⁸⁶Mo in the p1/2–g9/2 shell model with a contact force, spin 2

⁸⁶Mo is modelled as four protons and six neutrons outside an inert ⁷⁶Sr core, in the finite basis of the orbits 1p1/2 and 0g9/2 at ε = 0 and 0.9 MeV. They interact only through the contact force −C b³ δ(r₁ − r₂), for oscillator orbitals of length b, with C = 100 MeV for pairs of isospin 0 and 80 MeV for isospin 1. Bound E, the lowest of the 1,375 levels with spin I = 2 and either parity.

After allowing for any numerical error, bounds are rounded outwards (lower ones down, upper ones up). Gaps come from the printed numbers.

Diagonal elements of the interaction V, in MeV:
p1/2–p1/2, J = 0, 1: −1.44, −1.80
p1/2–g9/2, J = 4, 5: −1.27, −0.69 (T = 0) and 0, −0.46 (T = 1)
g9/2–g9/2, J = 0…9: −3.83, −2.47, −0.93, −1.07, −0.48, −0.87, −0.29, −0.96, −0.15, −1.74
Between J = 0 pairs in p1/2, g9/2, V ≈ [−1.44, −1.14; −1.14, −3.83].

Average over all determinants of protons (p1/2)² (g9/2)², neutrons (p1/2)² (g9/2)⁴. Pair counts times means of the unrounded V, isospin 0 then 1, are 3·(−1.801) + 3·(−1.441) for p1/2–p1/2, 6·(−0.955) + 18·(−0.255) for p1/2–g9/2 and 4.4·(−1.305) + 10.6·(−0.425) for g9/2–g9/2. With Σε = 5.4, this centroid, taken without regard to spin, is −24.89.

H is the sum over 45 pairs of V + (ε₁ + ε₂)/9, whose lowest eigenvalues, with their (J, T), are at least −4.114 (0⁺, 1), −2.812 (1⁺, 0), −1.537 (9⁺, 0) and −1.255 (1⁺, 0). So E ≥ 45·(−4.114) ≥ −185.13. By Yang's bound one pair state holds at most 10·16/(2·24) = 10/3 pairs, so filling the multiplets gives E ≥ 10·(−4.114) + 10·(−2.812) + 25·(−1.537) ≥ −107.69.

Minimizing ⟨H⟩ over two-body density matrices that obey necessary conditions gives a lower bound. Coupled to good angular momentum, the matrix has 18 entries, with ⟨I²⟩ = 6 (which fixes the spin only on average) and ⟨T²⟩ ≥ 2. D, Q and G require ⟨O†O⟩ ≥ 0 for O = aa, a†a† and a†a, and T1 and T2 require ⟨O†O + OO†⟩ ≥ 0 for a†a†a† and a†a†a, in blocks labelled by the rank, parity and isospin of O. Where a row's optimum clearly violates a block not yet imposed, one is named. The last row gives up isospin averaging, to fix exactly Z = 4 valence protons.
conditions | blocks, largest size | E ≥ | gap | violated eigenvalue | time
D | 14, 2 | −131.89 | 1042% | G(1⁺, 0): −7.6 | 10 ms
DQ | 28, 2 | −125.22 | 971% | G(1⁺, 0): −4.0 | 30 ms
DG | 38, 2 | −41.50 | 77% | T2(3/2⁻, 1/2): −0.26 | 30 ms
DQG | 52, 2 | −41.50 | 77% | T2(3/2⁻, 1/2): −0.26 | 40 ms
+T1 | 93, 5 | −41.30 | 75% | T2(5/2⁺, 1/2): −0.22 | 80 ms
+T2 | 140, 16 | −37.47 | 34% | – | 0.2 s
+sharp Z | 156, 32 | −37.07 | 30% | – | 0.5 s
From above, diagonalization in the better parity sector (13,027 states, 0.8 s) gives −34.26. So −37.07 ≤ E ≤ −34.26 MeV, with the lower bound from the +sharp Z row, whose own certificate isn't printed. Gaps to that upper bound are shares of 9.37 MeV, the trial state's gain below the centroid.

In the trial state, the DQG certificate's squares make up its gap of 7.24 MeV (G 88%, D 12%). Of its 24 G blocks, these matter most. Listed, from unrounded values, are the lowest eigenvalue at the DQ optimum, the MeV lost if the block is dropped, its squares' value in the trial state, and the main transitions in its leading square.
block | eigenvalue | loss | value | transitions
(1⁺, 1) | −1.25 | 5.7 | 1.27 | 84% g9/2→g9/2, 16% p1/2→p1/2
(1⁺, 0) | −4.01 | 3.1 | 0.09 | 60% p1/2→p1/2, 40% g9/2→g9/2
(5⁻, 0) | −2.34 | 2.7 | 0.79 | 57% g9/2→p1/2, 43% p1/2→g9/2
(5⁺, 0) | −1.38 | 2.3 | 1.20 | 100% g9/2→g9/2
(3⁺, 0) | −1.15 | 2.2 | 0.78 | 100% g9/2→g9/2
(7⁺, 0) | −1.33 | 1.4 | 1.05 | 100% g9/2→g9/2
(0⁺, 1) | −0.27 | 0.91 | 0.43 | 66% p1/2→p1/2, 34% g9/2→g9/2
(2⁺, 1) | 0.18 | 0.36 | 0.74 | 100% g9/2→g9/2

The orbits' occupations (uncertified), and the number of pairs in the fullest J = 0 isotriplet:
optimum | p1/2 | g9/2 | pairs
DQ | 2.01 | 7.99 | 26.26
DQG | 1.95 | 8.05 | 3.36
+T1 | 2.20 | 7.80 | 3.44
+T2 | 2.71 | 7.29 | 3.50
diagonalization | 2.64 | 7.36 | 2.83

With ⟨H⟩ ≤ −34.26 added, the last rung proves that the lowest state has, on average, 0.00 to 4.00 nucleons in p1/2 and 5.99 to 10.00 in g9/2.